Bounds on the charge gap of cyclooctatetraene in the Pariser–Parr–Pople model

The molecule is C₈H₈, with the SMILES C1=CC=CC=CC=C1. Its eight carbons, numbered in that order, have one π orbital each, and the eight bonds are 1–2–…–8 and 1–8. The Hamiltonian is H = −t Σ hᵢⱼ + U Σ nᵢ↑nᵢ↓ + Σ Vᵢⱼ(nᵢ − 1)(nⱼ − 1), where hᵢⱼ = Σσ (c†ᵢσ cⱼσ + h.c.) hops along a bond. Here t = 2.4 eV and U = 11.13 eV. The geometry is idealized as flat, with bonds of 1.4 Å and regular rings. The last sum has each pair of atoms once. At r Å apart, Vᵢⱼ is the Mataga–Nishimoto form U/(1 + Ur/14.4) rounded to 0.01 eV, which at the shortest distances gives 5.35 eV at 1.40 Å, 3.71 eV at 2.59 Å and 3.08 eV at 3.38 Å.

E(N) is the lowest energy of this finite lattice model with N π electrons and any spin. We bound Δ = E(9) + E(7) − 2E(8), the model's ionization energy less its electron affinity.

Bounds are rounded outwards (lower ones down, upper ones up). Differences and percentages come from the printed numbers.

The Hückel levels are ±4.800, ±3.394 (twice) and 0 (twice) eV, so eight free electrons leave an open shell, with two in the two orbitals at 0 eV. The interaction alone is least for occupations such as 11111110, 11111111 and 21111111, with 7, 8 and 9 electrons. The graph is bipartite, so particle–hole symmetry gives E(9) = E(7) + 11.13 eV.

energy | N = 7 | N = 8 | N = 9 | second difference
free electrons | −23.176 | −23.176 | −23.176 | 0.000
least interaction energy | 0 | 0 | 11.13 | 11.13
best determinant found (upper bounds) | −14.796 | −12.926 | −3.666 | 7.390
Lanczos vector (upper bounds) | −16.386 | −14.369 | −5.256 | 7.096

The Lanczos vectors have spins 1/2, 0 and 1/2. To prove Δ > 0, lower bounds on E(7) and E(9) must add up to more than 2×(−14.369) = −28.738 eV. For each N we minimize ⟨H⟩ over moments for which ⟨A†B⟩ is a positive semidefinite matrix and ⟨A†(Σnᵢ − N)⟩ = 0, averaging over the 16 permutations of the atoms that preserve H, and verify the dual solution in interval arithmetic. For N = 7 and 9 every multiplet has a member with total Sᶻ = ½, so that is fixed too. Rung 0 draws A and B from 1, cᵢσ, nᵢ, nᵢ↑nᵢ↓, cᵢ↑cᵢ↓ and the spins Sᵢ, and each later rung adds a family, all together with adjoints, spin-rotated images and i ↔ j.

rung | added | most moments | seconds | E(7) ≥ | E(8) ≥ | E(9) ≥ | Δ ≥ | Δ ≤
0 | – | 43 | 0.3 | −24.334 | −23.177 | −13.204 | −8.800 | 24.712
1 | nᵢ↓cᵢ↑ on the 8 atoms | 59 | 0.4 | −19.820 | −17.307 | −8.690 | 0.228 | 12.972
2 | c†c and cc on all 28 pairs (the D, Q and G conditions) | 276 | 5.2 | −17.062 | −14.835 | −5.932 | 5.744 | 8.028
3 | Sᶻᵢcⱼ↑ + S⁻ᵢcⱼ↓ on the 8 bonds | 308 | 6.1 | −17.061 | −14.773 | −5.931 | 5.746 | 7.904
4 | nᵢcⱼ↑ on the 8 bonds | 363 | 6.1 | −17.037 | −14.714 | −5.907 | 5.794 | 7.786
5 | c†ⱼ↓cᵢ↑cᵢ↓ on the 8 bonds | 437 | 7.0 | −16.944 | −14.638 | −5.814 | 5.980 | 7.634
6 | Sᶻᵢcₖ↑ + S⁻ᵢcₖ↓ on the 8 pairs i, k two bonds apart | 532 | 9.7 | −16.886 | −14.616 | −5.756 | 6.096 | 7.590
7 | the spin-½ parts of c†cc, one factor per atom, on the 8 connected triples | 911 | 39 | −16.752 | −14.535 | −5.622 | 6.364 | 7.428

Rung 1 is the first to prove Δ > 0. By the last, eight electrons are favoured over both 7 and 9 for every chemical potential between −14.369 + 16.752 = 2.383 and −5.622 + 14.369 = 8.747 eV. The last brackets on the three energies are 0.366, 0.166 and 0.366 eV wide, which makes that on Δ 1.064 eV wide, or 15% of the trial states' |Δ|.

Rung 7 gives these bounds when it is told less about the sector.

rung 7 with | E(7) ≥ | E(8) ≥ | E(9) ≥ | Δ ≥ | Δ ≤
no condition on Sᶻ | −16.915 | −14.535 | −5.785 | 6.038 | 7.428
only ⟨Σnᵢ⟩ = N | −16.916 | −14.536 | −5.786 | 6.036 | 7.430

These are some of the last rung's uncertified moments, with the symmetry-averaged trial states' in brackets.

moment | N = 7 | N = 8 | N = 9
⟨n₁⟩ | 0.875 (0.875) | 1.000 (1.000) | 1.125 (1.125)
Σ⟨nᵢ↑nᵢ↓⟩ | 0.835 (0.911) | 1.065 (1.084) | 1.835 (1.911)

For the plain Hubbard model on the same graph, in units of t, rung 7 gives:

model | E(7) | E(8) | E(9) | Δ ≥ | trial Δ | Δ ≤
Hubbard, U = 1t | [−8.298, −8.286] | [−7.962, −7.952] | [−7.298, −7.286] | 0.308 | 0.332 | 0.352
Hubbard, U = 2t | [−7.220, −7.168] | [−6.602, −6.568] | [−5.220, −5.168] | 0.696 | 0.800 | 0.868
Hubbard, U = 4t | [−5.769, −5.597] | [−4.688, −4.603] | [−1.769, −1.597] | 1.668 | 2.012 | 2.182